Density-matrix conditions for a 12-site piece of the triangular lattice in the Hubbard model

The sites, with one orbital each, lie on a triangular grid:

   1               2
 3   4   5   6   7   8
   9      10  11
                12

The 17 nearest-neighbour bonds are 3–4–5–6–7–8, 10–11–12, 1–3, 1–4, 2–7, 2–8, 3–9, 4–9, 5–10, 6–10, 6–11 and 7–11. The Hamiltonian is H = −t Σ hᵢⱼ + U Σ nᵢ↑nᵢ↓, where hᵢⱼ = Σσ (c†ᵢσ cⱼσ + h.c.) hops along a bond. Here t = 1 and U = 6, so energies are in units of t.

We bound E₀, the lowest energy of this finite lattice model with 13 electrons and any spin, by minimizing ⟨H⟩ under conditions that every two-electron density matrix obeys. The dual solutions are verified in interval arithmetic.

Bounds are rounded outwards (lower ones down, upper ones up). Gaps, gains and their percentages come from the printed numbers.

The one-electron levels are −3.222, −2.640, −1.771, −0.780, 0, 0.160, 0.620, 1, 1.177, 1.485, 1.899 and 2.072, so 13 free electrons leave an open shell, with one in the orbital at 0.620. The best determinant found, with Sᶻ = 3/2, gives E₀ ≤ 0.246 and a Lanczos vector of spin 1/2 over 731,808 determinants gives E₀ ≤ −1.105, a correlation energy of 1.351.

Averaged over spin rotations and the four permutations of the sites that preserve H, the one- and two-electron density matrices have 2967 distinct entries, which fix ⟨H⟩ and are tied by ⟨Σnᵢ⟩ = 13 and ⟨c†c(Σnᵢ − 13)⟩ = 0. Condition D asks for ⟨A†A⟩ ≥ 0 for every combination A of products cc, which gives blocks of 78 singlet and 66 triplet pairs. Alone, it lets all 78 electron pairs take the ground state of two electrons with the one-body terms divided by 12. That energy is at least −0.4926 for a singlet and −0.4886 for a triplet, so E₀ ≥ 78×(−0.4926) = −38.4228. This puts 9.70 electrons in one orbital.

Q does the same for c†c†, and G for c†c less a constant, with 144 charge and 144 spin operators. T1 and T2 ask for ⟨A†A + AA†⟩ ≥ 0 with A made of ccc or of c†cc, in which three-electron terms cancel. Here their terms lie on at most two sites or on one of the 25 connected triples. Symmetry splits the blocks further.

conditions | largest block | seconds | E₀ ≥ | gap/correlation energy
DQ | 57 | 7.6 | −5.633 | 335%
DG | 102 | 12 | −3.433 | 172%
DQG | 102 | 14 | −2.616 | 112%
DQG + T1 | 131 | 20 | −2.229 | 83%
DQG + T2 terms within a bond | 102 | 14 | −2.511 | 104%
DQG + T2 terms on any two sites | 286 | 19 | −2.187 | 80%
DQG + T1 + T2 | 403 | 37 | −1.791 | 51%

The optima found violate the missing conditions by these lowest eigenvalues, for A with a unit vector of coefficients over distinct products of spin orbitals.

optimum | Q (singlet, triplet) | G (charge, spin) | T1 (spin ½, 3/2) | T2 (spin ½, 3/2)
D | −5.4, −5.4 | −29, −53 | −4.5, −3.0 | −28, −27
DQ | imposed | −0.72, −0.79 | −0.14, −0.074 | −0.82, −0.79
DG | −0.15, −0.032 | imposed | −0.15, −0.018 | −0.16, −0.069
DQG | imposed | imposed | −0.078, −0.015 | −0.095, −0.063
DQG + T1 | imposed | imposed | imposed | −0.043, −0.051

A most violated T2 operator at the DQG optimum has 1%, 68% and 31% of its weight on one, two and three sites. Of the 0.825 that T1 and T2 gain together, T1 alone brings 47% and T2 within bonds 13%. Taking one block out of DQG lowers its unrounded bound by 0.741 for Q's singlets, 0.483 for G's spin block, 0.205 for D's singlets, 0.084 for G's charge block and 0.025 for Q's triplets, and by under 0.001 for D's triplets. Some of the uncertified optimal moments compare with the symmetry-averaged trial state's as follows.

moment | DQ | DQG | all five | trial state
⟨n₁⟩ | 1.109 | 1.096 | 1.079 | 0.993
⟨n₂⟩ | 1.043 | 1.069 | 1.067 | 0.996
⟨n₃⟩ | 1.077 | 1.082 | 1.065 | 1.011
⟨n₄⟩ | 1.085 | 1.092 | 1.092 | 1.095
⟨n₅⟩ | 1.100 | 1.098 | 1.110 | 1.166
⟨n₁↑n₁↓⟩ | 0.116 | 0.117 | 0.113 | 0.046
⟨n₂↑n₂↓⟩ | 0.063 | 0.096 | 0.101 | 0.050
⟨n₃↑n₃↓⟩ | 0.096 | 0.110 | 0.110 | 0.061
⟨n₄↑n₄↓⟩ | 0.103 | 0.133 | 0.147 | 0.144
⟨n₅↑n₅↓⟩ | 0.116 | 0.136 | 0.162 | 0.212
⟨h₁₃⟩ | 0.905 | 0.693 | 0.688 | 0.715
⟨h₁₄⟩ | 0.621 | 0.609 | 0.595 | 0.543
⟨h₂₇⟩ | 0.543 | 0.616 | 0.623 | 0.312
⟨h₂₈⟩ | 1.174 | 0.720 | 0.650 | 1.020
⟨h₃₄⟩ | 0.488 | 0.421 | 0.396 | 0.140
⟨S₁·S₃⟩ | −0.625 | −0.252 | −0.269 | −0.428
⟨S₁·S₄⟩ | −0.258 | −0.174 | −0.179 | −0.238
⟨S₂·S₇⟩ | −0.245 | −0.146 | −0.155 | −0.008
⟨S₂·S₈⟩ | −1.142 | −0.283 | −0.210 | −0.651
natural occupation 6 | 1.506 | 1.312 | 1.239 | 1.312
natural occupation 7 | 1.116 | 1.066 | 1.036 | 1.000
natural occupation 8 | 0.456 | 0.709 | 0.742 | 0.666

As the electron number N varies, the first three rungs give these lower bounds.

N | best determinant | trial spin | E₀ ≤ | DQ | DG | DQG | last gap/correlation energy
9 | −9.233 | 1/2 | −11.410 | −14.822 | −12.393 | −12.153 | 34%
10 | −7.923 | 0 | −9.874 | −14.011 | −11.269 | −11.071 | 61%
11 | −6.313 | 1/2 | −7.942 | −12.550 | −9.441 | −9.307 | 84%
12 | −4.238 | 0 | −5.537 | −9.976 | −6.824 | −6.591 | 81%
13 | 0.246 | 1/2 | −1.105 | −5.633 | −3.433 | −2.616 | 112%
14 | 4.919 | 1 | 3.527 | −0.207 | 0.602 | 2.302 | 88%
15 | 9.812 | 1/2 | 8.653 | 5.866 | 5.233 | 7.863 | 68%